A ladder of bounds on the lowest ¹Σ⁺, ³Σ⁺ and ³Π levels of BeH₂⁴⁺ (line with spacings R and 5R/4, R = 1.25 bohr)

Two electrons move in the continuum around fixed nuclei: Be, H(1) and H(2) lie on a line in that order, with spacings R and 5R/4, where R = 1.25. In atomic units Ĥ = h₁ + h₂ + 1/r₁₂, with h = −∇²/2 − 4/r_Be − 1/r_H(1) − 1/r_H(2). Energies omit the nuclear repulsion, 4/1.25 + 1/1.563 + 4/2.813 ≈ 5.262. The point group is C∞v, of whose rotations about the z axis only multiples of 45° are used to sort the states. In each of the sectors ¹Σ⁺ (totally symmetric), ³Σ⁺ and ³Π (transforming like x), the levels are E₀ ≤ E₁ ≤ …, with each multiplet counted once. Enclose E₀.

Bounds are rounded outwards (lower ones and ρ down, upper ones up). Percentage gaps come from the printed numbers.

The simplest bound unites the centres. With the hydrogen-like g_A = −∇²/2 − 6/r_A, h = (2/3)g_Be + (1/6)g_H(1) + (1/6)g_H(2), so dropping the repulsion and filling each g's shells gives at least −36 for singlets (1s²) and −22.5 for triplets (1s 2s). The states of h below −0.82 are counted by the eigenvalues above 1 of its Birman–Schwinger kernel. Expanding that in 1950 Sturmians, with a bound on the rest, shows that eigenvalue number 32 is at most 0.969, so there are only 31: 11×σ + 6×π + 3×δ + φ. Gaussian orbitals |i⟩ approximate those, and 7×σ + 3×π + δ more allow for correlation. Bounds on their residuals prove h ≥ Σ eᵢ|i⟩⟨i| − 0.82(1 − P), where P projects on all 46. These are the main ones used below, with their radius about the centre of charge, their mean inverse distance from each kind of centre (which shows where they sit) and their e:

orbital | √⟨r²⟩ | ⟨1/r_Be⟩ | ⟨1/r_H(1)⟩ | ⟨1/r_H(2)⟩ | e
1σ | 0.792 | 4.00 | 0.81 | 0.36 | −9.164
2σ | 1.04 | 1.00 | 1.54 | 0.57 | −3.800
1π | 1.36 | 1.04 | 0.71 | 0.37 | −3.025
3σ | 1.82 | 1.05 | 0.51 | 0.30 | −2.778
4σ | 2.0 | 0.59 | 0.73 | 1.13 | −2.406
2π | 2.1 | 0.56 | 0.62 | 0.49 | −1.860
5σ | 2.3 | 0.55 | 0.71 | 0.40 | −1.798
3π | 2.9 | 0.50 | 0.41 | 0.27 | −1.514
4π | 3.2 | 0.39 | 0.40 | 0.45 | −1.191

¹Σ⁺ has 18·19/2 (σ⊗σ) + 9·10/2 (π⊗π) + 4·5/2 (δ⊗δ) + 1·2/2 (φ⊗φ) = 227 configurations. ³Σ⁺ has 18·17/2 (σ⊗σ) + 9·8/2 (π⊗π) + 4·3/2 (δ⊗δ) = 195 configurations. ³Π has 18·9 (σ⊗π) + 9·4 (π⊗δ) + 4·1 (δ⊗φ) = 202 configurations. Without repulsion a configuration has its bare energy, the sum of its e. A state with an electron outside P is only known to lie above −9.164 − 0.82 = −9.984, a ceiling on every bound from these orbitals. Bazley's projection restores part of the repulsion: by Cauchy–Schwarz, 1/r₁₂ is at least the operator that is (Q r₁₂ Q)⁻¹ on a set Q of configurations and 0 elsewhere, so that replacement lowers every level.

Alone in Q, a configuration is lifted by 1/⟨r₁₂⟩, which is less than its true ⟨1/r₁₂⟩, while the others stay at their bare energies. The lowest few are:

sector | configuration | bare | ⟨r₁₂⟩ | bare + 1/⟨r₁₂⟩ | ⟨1/r₁₂⟩
¹Σ⁺ | (1σ)² | −9.164 − 9.164 = −18.328 | 0.5480 | −16.50 | 2.50
¹Σ⁺ | 1σ 2σ | −9.164 − 3.800 = −12.964 | 1.331 | −12.21 | 1.00
¹Σ⁺ | 1σ 3σ | −9.164 − 2.778 = −11.942 | 1.383 | −11.22 | 1.01
¹Σ⁺ | 1σ 4σ | −9.164 − 2.406 = −11.570 | 2.406 | −11.15 | 0.583
³Σ⁺ | 1σ 2σ | −9.164 − 3.800 = −12.964 | 1.385 | −12.24 | 0.850
³Σ⁺ | 1σ 3σ | −9.164 − 2.778 = −11.942 | 1.424 | −11.24 | 0.841
³Σ⁺ | 1σ 4σ | −9.164 − 2.406 = −11.570 | 2.422 | −11.16 | 0.521
³Σ⁺ | 1σ 5σ | −9.164 − 1.798 = −10.962 | 2.273 | −10.52 | 0.536
³Π | 1σ 1π | −9.164 − 3.025 = −12.189 | 1.282 | −11.41 | 0.939
³Π | 1σ 2π | −9.164 − 1.860 = −11.024 | 2.237 | −10.58 | 0.543
³Π | 1σ 3π | −9.164 − 1.514 = −10.678 | 2.622 | −10.30 | 0.481
³Π | 1σ 4π | −9.164 − 1.191 = −10.355 | 3.249 | −10.05 | 0.382

With Q made of all configurations of the lowest orbitals (48 s in all), each sector's first two levels are bounded as follows:

orbitals | size of Q in ¹Σ⁺ | E₀ ≥ | E₁ ≥ | size of Q in ³Σ⁺ | E₀ ≥ | E₁ ≥ | size of Q in ³Π | E₀ ≥ | E₁ ≥
1 | 1 | −16.504 | −12.964 | 0 | −12.964 | −11.942 | 0 | −12.189 | −11.024
2 | 3 | −16.480 | −12.194 | 1 | −12.243 | −11.942 | 0 | −12.189 | −11.024
4 | 4 | −16.476 | −12.192 | 1 | −12.243 | −11.942 | 2 | −11.408 | −11.024
5 | 7 | −16.445 | −12.190 | 3 | −12.237 | −11.570 | 3 | −11.404 | −11.024
8 | 13 | −16.434 | −12.164 | 7 | −12.218 | −11.231 | 8 | −11.396 | −10.678
13 | 22 | −16.431 | −12.161 | 13 | −12.215 | −11.227 | 18 | −11.379 | −10.559
18 | 47 | −16.416 | −12.148 | 34 | −12.206 | −11.208 | 36 | −11.377 | −10.551
31 | 94 | −16.409 | −12.143 | 73 | −12.202 | −11.202 | 87 | −11.370 | −10.544
38 | 148 | −16.356 | −12.120 | 122 | −12.189 | −11.183 | 139 | −11.350 | −10.530
46 | 227 | −16.137 | −12.081 | 195 | −12.168 | −11.157 | 202 | −11.325 | −10.523

For a normalized ψ of K symmetrized correlated Gaussians, λ = ⟨Ĥ⟩ is an upper bound and r = (Ĥ − λ)ψ is the residual. If λ < ρ ≤ E₁, then (Ĥ − E₀)(Ĥ − ρ) ≥ 0, which gives Temple's E₀ ≥ λ − ‖r‖²/(ρ − λ). Even with half its kinetic energy, h is certified to stay above −18.5. So with T the electrons' kinetic energy and any s > 0, Ĥ + c ≥ (T + s)/2 for c = 37 + s/2. Dividing the product by Ĥ + c discounts the residual's short wavelengths, and gives the weighted bound E₀ ≥ λ − μ(ρ + c)/(ρ − λ) for a certified μ ≥ 2⟨r|(T + s)⁻¹|r⟩. Both norms are rounded up far enough to cover the rounding of λ.

¹Σ⁺ has ρ = −12.081, s = 10 and c = 42:

K | λ | ‖r‖² | μ | Temple's bound | weighted bound | seconds
2 | −15.642 | 119 | 0.713 | −49.1 | −21.633 | 0.1
4 | −15.891 | 83.1 | 0.202 | −37.8 | −17.478 | 0.2
8 | −15.971 | 39.5 | 0.0278 | −26.2 | −16.185 | 0.4
16 | −15.9828 | 18.8 | 0.00440 | −20.81 | −16.0166 | 0.8
32 | −15.98449 | 6.78 | 0.000438 | −17.73 | −15.98785 | 2.1
64 | −15.984661 | 2.46 | 2.64×10⁻⁵ | −16.615 | −15.984864 | 5.4
128 | −15.9846707 | 1.24 | 2.06×10⁻⁶ | −16.303 | −15.9846865 | 15

In the last row ρ − λ = 3.9036707, so the weighted bound subtracts 2.06×10⁻⁶·29.919/3.9036707 ≤ 0.0000158.

³Σ⁺ has ρ = −11.157, s = 10 and c = 42:

K | λ | ‖r‖² | μ | Temple's bound | weighted bound | seconds
4 | −12.013 | 53.8 | 0.190 | −74.9 | −18.859 | 0.2
8 | −12.108 | 35.7 | 0.0744 | −49.7 | −14.521 | 0.4
16 | −12.147 | 21.8 | 0.0229 | −34.2 | −12.861 | 1
32 | −12.157 | 11.9 | 0.00445 | −24.1 | −12.295 | 1.9
64 | −12.1598 | 5.12 | 0.000391 | −17.27 | −12.1719 | 5.1
128 | −12.15995 | 1.80 | 3.58×10⁻⁵ | −13.96 | −12.16106 | 14
256 | −12.159966 | 0.938 | 3.98×10⁻⁶ | −13.096 | −12.160089 | 41

In the last row ρ − λ = 1.002966, so the weighted bound subtracts 3.98×10⁻⁶·30.843/1.002966 ≤ 0.000123.

³Π has ρ = −10.523, s = 10 and c = 42 (its Gaussians also reach ³Φ, which Bazley's bound puts above −9.984):

K | λ | ‖r‖² | μ | Temple's bound | weighted bound | seconds
4 | −11.221 | 51.9 | 0.154 | −85.6 | −18.166 | 0.1
8 | −11.293 | 28.9 | 0.0297 | −48.9 | −12.508 | 0.3
16 | −11.309 | 13.8 | 0.00682 | −28.9 | −11.583 | 0.7
32 | −11.3132 | 6.48 | 0.00103 | −19.52 | −11.3543 | 1.6
64 | −11.31364 | 3.19 | 0.000170 | −15.35 | −11.32041 | 4.3
128 | −11.31370 | 1.15 | 4.82×10⁻⁵ | −12.77 | −11.31562 | 12
256 | −11.313714 | 1.13 | 1.31×10⁻⁵ | −12.75 | −11.314236 | 57

In the last row ρ − λ = 0.790714, so the weighted bound subtracts 1.31×10⁻⁵·31.477/0.790714 ≤ 0.000522.

Here are the lower bounds together. In brackets is each one's gap to the best upper bound, relative to the ionization energy (the ion's ground energy, from a separate trial function, less this level's upper bound: −9.162 + 15.984 = 6.822 for ¹Σ⁺, −9.162 + 12.159 = 2.997 for ³Σ⁺, −9.162 + 11.313 = 2.151 for ³Π).

method | ¹Σ⁺ | ³Σ⁺ | ³Π
united centres | −36 (293%) | −22.5 (345%) | −22.5 (520%)
bare | −18.328 (34%) | −12.964 (27%) | −12.189 (41%)
Bazley, one configuration | −16.504 (7.6%) | −12.243 (2.8%) | −11.410 (4.5%)
Bazley, 46 orbitals | −16.137 (2.2%) | −12.168 (0.27%) | −11.325 (0.52%)
Temple | −16.303 (4.7%) | −13.096 (31%) | −12.75 (67%)
weighted | −15.9846865 (0.00023%) | −12.160089 (0.0041%) | −11.314236 (0.024%)
E₀ ∈ | [−15.9846865, −15.9846707] | [−12.160089, −12.159966] | [−11.314236, −11.313714]

³Σ⁺ − ¹Σ⁺ is in [3.8245817, 3.8247205], and the first row whose bound on ³Σ⁺ proves that order is "bare". ³Π − ¹Σ⁺ is in [4.6704347, 4.6709725], and the first row whose bound on ³Π proves that order is "bare". Adding at least 5.262 for the centres puts ¹Σ⁺ above −10.723, at least 2.874 above separated ground-state Be²⁺ + H⁺ + H⁺ (at most −(4 − 5/16)² ≤ −13.597, by a screened 1s² trial function). Adding at least 5.262 for the centres puts ³Σ⁺ above −6.899, at least 1.601 above separated ground-state Be³⁺ + H + H⁺ (−8 − 1/2 = −8.5). The lowest triplet is ³Σ⁺, as the same methods give ³Π ≥ −11.314236, ³Δ ≥ −10.324 and at least −9.984 in every other sector. The last trial functions have these means, which are not bounds (Σ runs over the electrons, and equivalent centres are averaged):

state | kinetic energy | r₁₂ | 1/r₁₂ | Σ1/r_Be | Σ1/r_H(1) | Σ1/r_H(2)
¹Σ⁺ | 13.607 | 0.621 | 2.183 | 7.356 | 1.634 | 0.717
³Σ⁺ | 9.750 | 1.56 | 0.751 | 4.844 | 2.289 | 0.996
³Π | 9.452 | 1.51 | 0.802 | 4.835 | 1.495 | 0.733